Ground-state bootstrap of a loop of three Josephson junctions

Superconducting islands 1 and 2 and the ground, 0, are joined by the junctions 1–0, 1–2 (flux phase π) and 2–0. A junction of the default area, 1, has capacitance C and Josephson energy 1, in units of e²/2C. H = 4nᵀc⁻¹n + V, where c is the capacitance matrix in units of C, nⱼ = −i ∂/∂φⱼ counts Cooper pairs, with no cut-off, and
  V = −cos φ₁ − cos φ₂ + cos(φ₁ − φ₂).
Bound the ground energy E₀ on both sides.

Bounds, including derived ones, are rounded outwards (lower ones down, upper ones up). Gaps and growth factors come from the printed numbers, and keep two significant digits.

Here c = [2, −1; −1, 2], so the charging energy is (8n₁² + 8n₁n₂ + 8n₂²)/3. The ground state is invariant under (φ₁, φ₂) → (−φ₁, −φ₂) and (φ₁, φ₂) → (φ₂, φ₁). For an angle θ, write i[H, θ] = 2κm with [θ, m] = i, and V′ = i[m, V]. The stationarity of m sin tθ is the recursion 2κt⟨m cos tθ m⟩ = ⟨V′ sin tθ⟩ − ½κt³⟨cos tθ⟩. For instance, at t = 1:
  θ = φ₁: κ = 8/3, m = n₁ + 0.5n₂, V′ = sin φ₁ + 0.5 sin φ₂ − 0.5 sin(φ₁ − φ₂)
    ⟨m cos θ m⟩ = (6 − 16⟨cos φ₁⟩ − 3⟨cos φ₂⟩ − 6⟨cos 2φ₁⟩ − 3⟨cos(φ₁ + φ₂)⟩ + 3⟨cos(φ₁ − φ₂)⟩ + 3⟨cos(2φ₁ − φ₂)⟩)/64
  θ = φ₁ − φ₂: κ = 8/3, m = 0.5n₁ − 0.5n₂, V′ = 0.5 sin φ₁ − 0.5 sin φ₂ − sin(φ₁ − φ₂)
    ⟨m cos θ m⟩ = (−6 + 3⟨cos φ₁⟩ + 3⟨cos φ₂⟩ − 16⟨cos(φ₁ − φ₂)⟩ − 3⟨cos(2φ₁ − φ₂)⟩ − 3⟨cos(φ₁ − 2φ₂)⟩ + 6⟨cos(2φ₁ − 2φ₂)⟩)/64

For a real periodic F, H is the local energy ε = (H exp F)/exp F plus a positive form in the operators ∂ⱼ − ∂ⱼF. Take
  F = 0.26 cos φ₁ + 0.26 cos φ₂ − 0.26 cos(φ₁ − φ₂)
  ∂₁F = −0.26 sin φ₁ + 0.26 sin(φ₁ − φ₂)
  ∂₂F = −0.26 sin φ₂ − 0.26 sin(φ₁ − φ₂)
  ε = (−507 − 406 cos φ₁ − 406 cos φ₂ + 169 cos 2φ₁ + 169 cos(φ₁ + φ₂) + 406 cos(φ₁ − φ₂) + 169 cos 2φ₂ − 169 cos(2φ₁ − φ₂) − 169 cos(φ₁ − 2φ₂) + 169 cos(2φ₁ − 2φ₂))/1875
A sum of squares proves ε ≥ −0.5, so E₀ ≥ −0.5.

At level L, an operator O combines products of up to L of V's exponentials, and of up to L − 1 with one nⱼ. Every state has ⟨O†O⟩ ≥ 0, and the ground state is stationary and has ⟨O†[H, O]⟩ ≥ 0 too. The least and greatest ⟨H⟩ that they allow bound E₀, by exactly checked semidefinite duals. The gap is from the lower bound to the best trial energy, relative to the energy gained from V, −E₀ ≈ 0.383.

L | operators | lower, from ⟨O†O⟩ alone | lower | upper | gap | seconds
1 | 9 | −0.562 | −0.431 | none | 0.13 | 0.09
2 | 33 | −0.3863 | −0.38319 | 0.653 | 5.2×10⁻⁴ | 0.2
3 | 75 | −0.38315 | −0.382992751 | 0.532 | 5.7×10⁻⁸ | 1

Trial states give E₀ ≤ −0.266 (a product state) and E₀ ≤ −0.382992729 (all |nⱼ| ≤ 15). The bootstrap's upper bound can't pass about 0.24, the ground energy with n shifted by (1/3, 1/3), whose commutators are the same. With constraints left out at level 2:

restriction | lower | distance from the best trial energy grows by
only multiples of one term's angle | −0.38339 | ×2.0
⟨O†[H, O]⟩ ≥ 0 only at level 1, stationarity kept | −0.3862 | ×16
no product of two exponentials | −0.3884 | ×27
no new operator uses φ₁ or φ₂ | −0.406 | ×120
no new operator uses φ₁ − φ₂ | −0.3899 | ×35

The constraints bound other means too. The last two columns are uncertified.

mean of | certified at level 2, with ⟨H⟩ ≤ the trial energy | an optimum of ⟨O†O⟩ ≥ 0 at level 1 | product state
cos φ₁ | [0.2088, 0.2129] | 0.28 | 0.26
cos(φ₁ − φ₂) | [−0.2145, −0.2072] | −0.28 | 0.068
n₁² | [0.0615, 0.0634] | 0.069 | 0.035
n₁n₂ | [−0.0322, −0.0302] | −0.034 | 0 within 10⁻⁴

O = −sin φ₁ + sin φ₂ − sin(φ₁ − φ₂) has zero mean, ⟨O[H, O]⟩ ≤ 4.712 and ⟨O²⟩ ≥ 2.26, so E₁ − E₀ ≤ 2.085 (diagonalization gives 2.022). With a flux phase of 0 on junction 1–2 instead, level 2 and a trial state put E₀ in [−0.68301, −0.68211], lower by at least 0.299. With a flux phase of π/2 on junction 1–2 instead, level 2 and a trial state put E₀ in [−0.54530, −0.54481], lower by at least 0.161. Second-order perturbation theory gives −0.563, which is provably too low.